Three lower bounds compared for a quadratic-plus-quartic potential in two dimensions

(a) A particle in two dimensions has H = −∇² + V with V = r⁴/10 − r² (ħ²/2m = 1). E₀ is its lowest energy with angular momentum ℓ = 1. Bound E₀ by a solvable potential, by a factorization and by Temple's inequality.
(b) As in (a), with ℓ = 2.

Bounds are rounded outwards (lower ones down, upper ones up). Gaps, percentages and ratios of misses come from the rounded numbers as printed.

(a) Writing ψ = re^(iθ)f(r) makes f a radial function in 4 dimensions, with ∇²f = f″ + 3f′/r and weight r³.

The harmonic potential V₀ = r²/9 has levels eₙ = (1/3)(4n + 4). Since
  V − V₀ + 250/81 = r⁴/10 − 10r²/9 + 250/81 = (1/10)(r² − 50/9)² ≥ 0
min–max gives E₀ ≥ 4/3 − 250/81 = −142/81.

For real W(r), integrating ‖f′ + Wf‖² by parts gives H = A†A + U, with A = d/dr + W and U = V + div W − W², where div W = W′ + 3W/r (it is enough to treat f that vanish near r = 0). As A†A ≥ 0, E₀ ≥ inf U, and a number lies under U if the difference can be written with no negative term. With W = kr² + b + a/r, U = (1/10 − k²)r⁴ − (2bk + 1)r² + (5k − 2ak)r − b² + (3b − 2ab)/r + (2a − a²)/r², and inf U is largest near a = 0.887, b = −1.08 and k = 0.297. For W = 3r²/10 − 28/25 + 24/(25r),
  div W = 3r/2 − 84/(25r) + 48/(25r²) and W² = 9r⁴/100 − 84r²/125 + 72r/125 + 784/625 − 1344/(625r) + 576/(625r²)
  U = r⁴/100 − 41r²/125 + 231r/250 − 784/625 − 756/(625r) + 624/(625r²)
  r²(U + 14/15) = r⁶/100 − 41r⁴/125 + 231r³/250 − 602r²/1875 − 756r/625 + 624/625 = (r − 8/3)²[(r − 4/3)²(r²/100 + 2r/25 + 72337/936000) + (3/832)(r − 92/225)²] + 76r/50625 + 7792/455625 ≥ 0
so E₀ ≥ −14/15 > −0.934.

Let E₁ be the next level in this sector. The harmonic potential V₀ = r²/4 has levels eₙ = (1/2)(4n + 4). Since
  V − V₀ + 125/32 = r⁴/10 − 5r²/4 + 125/32 = (1/10)(r² − 25/4)² ≥ 0
min–max gives E₁ ≥ 4 − 125/32 = 3/32 > 1/12. If E₁ ≥ ρ, then (H − E₀)(H − ρ) ≥ 0, so a state of mean energy η < ρ and variance σ² gives Temple's bounds η − σ²/(ρ − η) ≤ E₀ ≤ η.

For f = φ = e^(−r²/4), (H − 2)f = (r⁴/10 − 5r²/4)φ. Averaging over the normalized φ², ⟨rⁿ⁺²⟩/⟨rⁿ⟩ = n + 4, so ⟨r²⟩ = 4, ⟨r⁴⟩ = 24, ⟨r⁶⟩ = 192 and ⟨r⁸⟩ = 1920. Then
  (f, (H − 2)f) = ⟨r⁴/10 − 5r²/4⟩ = 12/5 − 5 = −13/5
  ‖(H − 2)f‖² = ⟨r⁸/100 − r⁶/4 + 25r⁴/16⟩ = 96/5 − 48 + 75/2 = 87/10
so η = 2 − 13/5 = −3/5 and σ² = 87/10 − (13/5)² = 97/50. Thus E₀ ≥ −3/5 − (97/50)/(1/12 + 3/5) = −141/41 > −3.440.

So −0.934 ≤ E₀ ≤ −0.600, a gap of 21% of the height above the bottom of the well (1.61). Numerically (uncertified) E₀ ≈ −0.8895. On the same scale the lower bounds −1.754, −0.934 and −3.440 miss it by 54%, 2.8% and 158%, and the upper by 18%. Here the factorization comes 0.8645/0.0445 ≈ 19 times closer than the solvable potential.

(b) Writing ψ = r²e^(2iθ)f(r) makes f a radial function in 6 dimensions, with ∇²f = f″ + 5f′/r and weight r⁵.

The harmonic potential V₀ = r²/4 has levels eₙ = (1/2)(4n + 6). Since
  V − V₀ + 125/32 = r⁴/10 − 5r²/4 + 125/32 = (1/10)(r² − 25/4)² ≥ 0
min–max gives E₀ ≥ 3 − 125/32 = −29/32.

For real W(r), integrating ‖f′ + Wf‖² by parts gives H = A†A + U, with A = d/dr + W and U = V + div W − W², where div W = W′ + 5W/r (it is enough to treat f that vanish near r = 0). With W = ar², U = (1/10 − a²)r⁴ − r² + 7ar, and inf U is largest near a = 0.213. For W = 5r²/24,
  div W = 35r/24 and W² = 25r⁴/576
  U = 163r⁴/2880 − r² + 35r/24
  U + 7/16 = 163r⁴/2880 − r² + 35r/24 + 7/16 = r(r − 5/2)²(163r/2880 + 163/576) + (47/768)(r − 8/3)² + 37r/2304 + 1/432 ≥ 0
so E₀ ≥ −7/16 > −0.44.

The harmonic potential V₀ = 4r²/9 has levels eₙ = (2/3)(4n + 6). Since
  V − V₀ + 21/4 = r⁴/10 − 13r²/9 + 21/4 = (1/10)(r² − 65/9)² + 11/324 ≥ 0
min–max gives E₁ ≥ 20/3 − 21/4 = 17/12 > 4/3.

For f = φ = e^(−r²/3), (H − 4)f = (r⁴/10 − 13r²/9)φ. Averaging over the normalized φ², ⟨rⁿ⁺²⟩/⟨rⁿ⟩ = 3(n + 6)/4, so ⟨r²⟩ = 9/2, ⟨r⁴⟩ = 27, ⟨r⁶⟩ = 405/2 and ⟨r⁸⟩ = 3645/2. Then
  (f, (H − 4)f) = ⟨r⁴/10 − 13r²/9⟩ = 27/10 − 13/2 = −19/5
  ‖(H − 4)f‖² = ⟨r⁸/100 − 13r⁶/45 + 169r⁴/81⟩ = 729/40 − 117/2 + 169/3 = 1927/120
so η = 4 − 19/5 = 1/5 and σ² = 1927/120 − (19/5)² = 971/600. Thus E₀ ≥ 1/5 − (971/600)/(4/3 − 1/5) = −167/136 > −1.23.

So −0.44 ≤ E₀ ≤ 0.20, a gap of 27% of the height above the bottom of the well (2.40). Numerically (uncertified) E₀ ≈ −0.098. On the same scale the lower bounds −0.91, −0.44 and −1.23 miss it by 34%, 14% and 47%, and the upper by 12%. Here the factorization comes 0.812/0.342 ≈ 2.4 times closer than the solvable potential.